Bounds on the spin states of a ligand-centred triangle of three spin-1 ions

The cluster has eight orbitals and 10 electrons, with model parameters in eV:
- ions A, B and C: orbitals d₁ and d₂ at ε = −3.8; U = 4, J = 0.6
- ligand L: orbitals x and y at ε = 0; no interaction
Each atom has Σ εᵢnᵢ + U Σ nᵢ↑nᵢ↓, plus Kanamori's (U − 5J/2)nᵢnⱼ − 2J Sᵢ·Sⱼ + J(c†ᵢ↑c†ᵢ↓cⱼ↓cⱼ↑ + h.c.) for each pair of its orbitals. The hopping −t Σσ (c†ᵢσ cⱼσ + h.c.) has t = 0.6 for A(d₁)–L(x); t = −0.3 for B(d₁)–L(x) and C(d₁)–L(x); t = 0.52 for B(d₁)–L(y); t = −0.52 for C(d₁)–L(y).

E(S) is this finite model's lowest energy with total spin S, measured from −16.2 eV, the rounded minimum without hopping. Which spin is lowest, and how much of the Hilbert space does a proof need?

Bounds are rounded outwards (lower ones down, upper ones up, after a tiny safety margin that can shift even round values). Differences and percentages come from the printed numbers.

Write n(s) for an atom with n electrons and spin s. The atomic multiplets used below are
- A, B and C: 1(1/2) at −3.8; 2(1) at −5.4; 2(0) at −4.2; 3(1/2) at −2.4
- L: 0 for any filling

Sort the states of spin S into classes by the multiplet on each atom, merging classes that differ by a symmetry of the bond pattern. If a state's parts have lengths xₖ, then ⟨H⟩ ≥ Σ fₖxₖ² − 2Σ τₖₗxₖxₗ, where fₖ is class k's atomic energy and τₖₗ, for l < k, is the norm of the hopping between two classes. So this comparison matrix's lowest eigenvalue bounds E(S) from below. H also conserves the parity of the electron count in each of {A(d₁), B(d₁), C(d₁), L(x), L(y)}, A(d₂), B(d₂) and C(d₂), so each parity sector can have its own matrix, and E(S) is at least the least of their bounds. Numerically a lowest state lies in (odd, odd, odd, odd) for S = 0 and 3. There the matrix has 14 classes for S = 0 and three classes for S = 3.

class | A B C L | f | τ to earlier rows, S = 0 | τ to earlier rows, S = 3 | x² at the bound, S = 0 | true weight
1 | 2(1) 2(1) 2(1) 4(0) | 0 | – | – | 0.836 | 0.893
2 | 2(1) 2(1) 2(0) 4(0) | 1.2 | – | no such state | 0.025 | <10⁻⁵
3 | 3(1/2) 2(1) 2(1) 3(1/2) | 3 | 1.04 to 1, 0.600 to 2 | 1.04 to 1 | 0.124 | 0.102
4 | 2(0) 2(0) 2(0) 4(0) | 3.6 | – | no such state | <10⁻⁵ | <10⁻⁵
5 | 3(1/2) 2(1) 2(0) 3(1/2) | 4.2 | 0.849 to 2 | no such state | 0.003 | 0.00005
6 | 3(1/2) 2(1) 1(1/2) 4(0) | 4.6 | 0.794 to 3, 0.424 to 5 | no such state | 0.004 | 0.0009
7 | 3(1/2) 2(0) 2(0) 3(1/2) | 5.4 | 1.04 to 4 | no such state | <10⁻⁵ | <10⁻⁵
8 | 3(1/2) 2(0) 1(1/2) 4(0) | 5.8 | 0.735 to 5, 0.520 to 7 | no such state | 0.00007 | <10⁻⁵
9 | 3(1/2) 3(1/2) 2(1) 2(0) | 6 | 0.985 to 3, 0.520 to 5 | no such state | 0.004 | 0.002
10 | 3(1/2) 3(1/2) 2(1) 2(1) | 6 | 0.794 to 3, 0.600 to 5 | 1.04 to 3 | 0.003 | 0.002
11 | 3(1/2) 3(1/2) 2(0) 2(0) | 7.2 | 0.901 to 5, 0.671 to 7 | no such state | 0.00008 | <10⁻⁵
12 | 3(1/2) 3(1/2) 2(0) 2(1) | 7.2 | 0.424 to 5, 0.900 to 7 | no such state | 0.00002 | <10⁻⁵
13 | 3(1/2) 3(1/2) 1(1/2) 3(1/2) | 7.6 | 0.671 to 6, 0.671 to 8, 0.600 to 9, 0.735 to 10, 0.600 to 11, 0.424 to 12 | no such state | 0.0003 | 0.00004
14 | 3(1/2) 3(1/2) 3(1/2) 1(1/2) | 9 | 0.735 to 9, 0.900 to 10, 0.735 to 11, 0.520 to 12 | no such state | 0.0001 | 0.00006

With their entries unrounded, the matrices' lowest eigenvalues are at least −0.4006 and −0.3409. Next, keep all states below a cut in f. Alone they give an upper bound. Keeping their coupling to the rest, whose own block is replaced by floors from its comparison matrix, gives a lower bound. For S = 0 the cuts keep 1, 10, 246 and 717 of 1176 states. The last row is a verified diagonalization, and the others took 21 s in all.

method | E(0) | E(1) | E(2) | E(3)
classes by charge alone | ≥ −0.7122 | ≥ −0.6069 | ≥ −0.4925 | ≥ −0.3451
classes by multiplet | ≥ −0.4430 | ≥ −0.4597 | ≥ −0.4555 | ≥ −0.3451
classes by multiplet and parity | ≥ −0.4006 | ≥ −0.4106 | ≥ −0.4113 | ≥ −0.3409
cut at 1 eV | [−0.401, 0.001] | [−0.411, 0.001] | [−0.412, 0.001] | [−0.341, 0.001]
cut at 3 eV | [−0.401, 0.001] | [−0.411, 0.001] | [−0.412, 0.001] | [−0.341, 0.001]
cut at 6 eV | [−0.3584, −0.3284] | [−0.3556, −0.3278] | [−0.3491, −0.3267] | [−0.3409, −0.3250]
cut at 10 eV | [−0.3516, −0.3515] | [−0.3499, −0.3498] | [−0.3463, −0.3462] | [−0.3409, −0.3408]
all states | [−0.35159, −0.35158] | [−0.34984, −0.34983] | [−0.34630, −0.34629] | [−0.34090, −0.34089]

For S = 0 the multiplet bound in the sector shown misses the last row's upper end by 0.04902 eV, or 14% of |E(0)|, which measures the gain from hopping. Making the true state's couplings between classes all negative changes nothing, so the slack comes from its parts not attaining the norms and floors. The ground state is a singlet, and the triplet is 1.74 to 1.76 meV higher. Given its upper bound, the rows down to the cut at 10 eV already exclude the other spins shown. Comparing the bounds by multiplet and parity with each other would wrongly favour S = 2.

With every hopping scaled, the bound by multiplet and parity and a numerical eigenvector give these brackets.

factor | E(0) | E(1) | E(2) | E(3) | width/|E(0)|
0.25 | [−0.02268, −0.02247] | [−0.02271, −0.02247] | [−0.02272, −0.02245] | [−0.02244, −0.02243] | 0.93%
0.5 | [−0.0927, −0.0894] | [−0.0932, −0.0893] | [−0.0934, −0.0891] | [−0.08876, −0.08875] | 3.7%
1.5 | [−0.990, −0.771] | [−1.058, −0.763] | [−1.028, −0.748] | [−0.72339, −0.72338] | 28%
2 | [−1.869, −1.330] | [−2.180, −1.311] | [−1.923, −1.272] | [−1.20077, −1.20076] | 41%